Sums of squares for the XYZ chain

Each site n ∈ ℤ has a spin ½, with Pauli matrices Xₙ, Yₙ, Zₙ, and

H = Σₙ [XₙXₙ₊₁ + 0.5 YₙYₙ₊₁ + 0.25 ZₙZₙ₊₁].

Bound the ground-state energy per site, e, by writing H as a constant plus squares.

Bounds are rounded outwards (lower ones down, upper ones up), but values after ≈ are rounded to the nearest. Gaps come from the printed numbers, unless stated otherwise.

Term by term, e ≥ −1.75. Anticommuting terms do better: (X₁X₂ + 0.5Y₂Y₃)² = 1.25, which leaves 0.25Z₁Z₂, so e ≥ −0.25 − √1.25 ≥ −1.369.

A square A†A has a nonnegative mean, and a Pauli string's lies in [−1, 1]. Write ≃ for equality once summed over translates.
A = 11 + 9X₁X₂ + 4Y₂Y₃ + 2Z₂Z₃ has A†A = 222 + 198X₁X₂ − 16X₂X₃ + 88Y₂Y₃ + 44Z₂Z₃ ≃ 222 + 182X₁X₂ + 88Y₁Y₂ + 44Z₁Z₂.
The summand of H is then ≃ (1/182) A†A − 111/91 + (3/182) Y₁Y₂ + (3/364) Z₁Z₂, so e ≥ −111/91 − 3/182 − 3/364 = −453/364 ≈ −1.2445.

Matrix-product states of bond dimension χ give e ≤ −1.132 (χ = 2), −1.13659 (χ = 4) and −1.1367 (χ = 8 to 32). The best product state found has −1.0000, which puts the correlation energy at about 0.1367. Gaps to −1.1367 below are fractions of that.

A semidefinite program finds the best squares built from all strings, of limited length, in a window of sites, with leftover terms of H bounded by their size:

most factors | most sites spanned | window | strings | e ≥ | gap | time
1 | 1 | 4 | 13 | −1.75 | 449% | 0.01 s
1 | 1 | 12 | 37 | −1.75 | 449% | 0.01 s
2 | 2 | 4 | 40 | −1.232 | 70% | 0.01 s
2 | 2 | 10 | 112 | −1.173 | 27% | 0.04 s
2 | 3 | 6 | 100 | −1.176 | 29% | 0.03 s
3 | 3 | 4 | 112 | −1.232 | 70% | 0.03 s
3 | 3 | 6 | 208 | −1.169 | 24% | 0.1 s
2 | 3 | 10 | 184 | −1.164 | 20% | 0.1 s
3 | 3 | 8 | 304 | −1.151 | 10% | 0.6 s
3 | 3 | 12 | 496 | −1.1438 | 5.2% | 4 s
3 | 4 | 6 | 397 | −1.169 | 24% | 0.5 s
4 | 4 | 6 | 640 | −1.169 | 24% | 3 s

So −1.1438 ≤ e ≤ −1.1367. The lower bound comes from the row (3, 3, 12), by a separate certificate that is not printed. The row (2, 3, 10) falls from −1.164 to −1.170 when the squares may not use Zₙ anywhere, −1.168 without YₙXₙ₊₁, −1.168 without XₙYₙ₊₁, −1.166 without Xₙ, −1.165 without Yₙ, −1.165 without ZₙXₙ₊₁ and −1.165 without XₙZₙ₊₁. Dropping XₙXₙ₊₁ alone widens its unrounded gap by under 2%. Other strings, which it uses no more than these, were not tested.

uncertified mean | best row's optimum | trial state
XₙXₙ₊₁ | −0.857 | −0.871
YₙYₙ₊₁ | −0.388 | −0.360
ZₙZₙ₊₁ | −0.370 | −0.343